A donor in a parabolic wire and a transverse magnetic field

The confinement has ω_x = 2 and ω_z = 2, and B = 0.5 lies along z. In effective atomic units and without spin, H = ½(p + A)² + 2x² + 2z² − 1/r, with A = (0, ½x, 0). Enclose E, the lowest level with even parity under (x, y) → (−x, −y) and odd parity under z → −z, in the 3D continuum.

Bounds, including intermediate ones, are rounded outwards (lower ones down, upper ones up). Gaps and percentages come from the printed numbers.

Expanded, H = H₀ − 1/r with H₀ = ½p² + 2.125x² + 2z² + ½x p_y. Its normal modes have Ω⁴ − 4.25Ω² = 0, or Ω = 0 and 2.062; Ω = 2 along z, with one quantum of 2 for the odd parity. So its spectrum in the sector starts at E₀ ≈ 4.031.

By the diamagnetic inequality in the half-space z > 0, 0.115(p + A)² − 1/r ≥ −0.125/0.23. The rest of H is at least 3.5308, so E ≥ 2.9873. Giving 0.115p² to the attraction puts its level n = 2 at −0.125/0.23. Then H₀ − 0.115p² has Ω⁴ − 3.2725Ω² = 0, or Ω = 0 and 1.80901; Ω = 1.75499 along z, with one quantum of 1.75499 for the odd parity, so it's at least 3.5369. Together, E ≥ 2.9934. From above, the trial function r e^(−λr) with nℓ, m = 2p, 0 has ⟨H⟩ = 0.5λ² − 0.5λ + 12.1875/λ², and λ = 2.4 gives E ≤ 3.7959.

To prove E ≥ ε, show that H − ε has no negative eigenvalue. For a share t of the kinetic energy, write H − ε = [t(p² + λ²)/2 − 1/r] + W. The bracket is diagonal in the Sturmians, which are Coulomb functions with the common exponent λ and ⟨1/r⟩ = 1. Its entries are tλn − 1, with n = radial nodes + ℓ + 1, so only the first few are negative. If W ≥ 0, then W ≥ WP(PWP)⁻¹PW for any projector P (Aronszajn), and with P on a few Sturmians that leaves a finite matrix. For one function φ, with w = ⟨s, Wφ⟩ on each Sturmian s, the determinant changes sign, so that one negative eigenvalue is lifted, if ⟨φ, Wφ⟩ + Σw²/(tλn − 1) < 0. Sturmians left out of a table have w = 0.

Take t = 0.18, λ = 2.5 and ε = 3.08. Then H₀ − 0.09p² has Ω⁴ − 3.485Ω² = 0, or Ω = 0 and 1.867; Ω = 1.811 along z, with one quantum of 1.811 for the odd parity, so it's at least 3.6500. That is at least ε + tλ²/2 = 3.6425, so W ≥ 0. For the single Sturmian φ with nℓ, m = 2p, 0,
  Wφ = [4.1/r − 6.205 + 2.125x² + 2z² + ½x p_y]φ.
The table has each operator's element between s and φ at λ = 1. By scaling, w is their sum with the weights −6.205/2.5 = −2.482, 2.125/2.5³ = 0.136, 2/2.5³ = 0.128 and 0.5/2.5 = 0.2, plus 4.1 for s = φ.
s (nℓ, m) | overlap | x² | z² | x p_y | w | tλn − 1 | w²/(tλn − 1)
2p, 0 | 2 | 3 | 9 | 0 | 0.6960 | −0.1 | −4.844
3p, 0 | −1 | −9/2 | −27/2 | 0 | 0.1420 | 0.35 | 0.05761
4p, 0 | 0 | 9√10/10 | 27√10/10 | 0 | 1.480 | 0.8 | 2.738
4f, 2 | 0 | 2√3 | 0 | √3/2 | 0.6443 | 0.8 | 0.5189
4f, 0 | 0 | −6√10/5 | 12√10/5 | 0 | 0.4554 | 0.8 | 0.2592
4f, −2 | 0 | 2√3 | 0 | −√3/2 | 0.2979 | 0.8 | 0.1109
5p, 0 | 0 | −3√5/10 | −9√5/10 | 0 | −0.3488 | 1.25 | 0.09733
5f, 2 | 0 | −√6/2 | 0 | 0 | −0.1666 | 1.25 | 0.02220
5f, 0 | 0 | 3√5/5 | −6√5/5 | 0 | −0.1610 | 1.25 | 0.02074
5f, −2 | 0 | −√6/2 | 0 | 0 | −0.1666 | 1.25 | 0.02220
The last column and ⟨φ, Wφ⟩ = 0.6960 add up to −0.30 < 0. That lifts the bracket's only negative entry, so E ≥ 3.08.

Now P takes all Sturmians with n ≤ N. The upper bound is Rayleigh–Ritz's in the same shells, with its own λ, and both are checked in interval arithmetic.
N | functions | λ | t | lower | upper | gap/binding | seconds, given λ
2 | 1 | 2.7 | 0.161 | 3.08 | 3.80 | 0.90 | 0.02
3 | 2 | 3.5 | 0.11 | 3.11 | 3.55 | 0.55 | 0.01
4 | 6 | 2.9 | 0.137 | 3.162 | 3.333 | 0.21 | 0.02
6 | 19 | 2.9 | 0.132 | 3.196 | 3.258 | 0.078 | 0.02
8 | 44 | 4 | 0.08 | 3.221 | 3.2430 | 0.028 | 0.02
11 | 110 | 4 | 0.079 | 3.2321 | 3.2364 | 0.0054 | 0.05
15 | 280 | 4 | 0.079 | 3.23446 | 3.23495 | 6.2e-4 | 0.3
18 | 489 | 5 | 0.0547 | 3.234717 | 3.234806 | 1.1e-4 | 3
With E₀ ≈ 4.0307764, the binding energy obeys 0.795970 ≤ E₀ − E ≤ 0.796060, and relative gaps use its lower end. The earlier lower bounds fall short of the best upper one by 31% (diamagnetic inequality), 30% (shared kinetic energy) and 19% (one-function projection).

Keeping only the lowest angular momenta, at N = 15 and the same λ, with t searched afresh:
max ℓ | its weight in ψ at N = 18 (uncertified) | lower | upper
1 | 0.8615 | 3.141 | 3.46
3 | 0.1129 | 3.201 | 3.288
5 | 0.0203 | 3.222 | 3.251
7 | 0.0042 | 3.2298 | 3.2395
9 | 9.3e-4 | 3.2329 | 3.2363

The best Ritz function's moments (uncertified), with the first trial's in brackets, are ⟨1/r⟩ ≈ 0.963 (1.20), ⟨x²⟩ ≈ 0.227 (0.260), ⟨y²⟩ ≈ 0.881 (0.260), ⟨z²⟩ ≈ 0.691 (0.781) and ⟨L_z⟩ ≈ 0.0656 (0).

Other levels, bounded the same way:
sector | level | lower | upper | level − E ≥ | ≤
even m, even in z | 1 | 0.73608 | 0.73610 | −2.49873 | −2.49861

Varying a factor on the confining frequencies:
factor | E₀ | binding at least | at most
0.3 | 1.291 | 0.52377 | 0.52380
0.7 | 2.843 | 0.69756 | 0.69774
1 | 4.031 | 0.79597 | 0.79606
1.4 | 5.622 | 0.9035 | 0.9049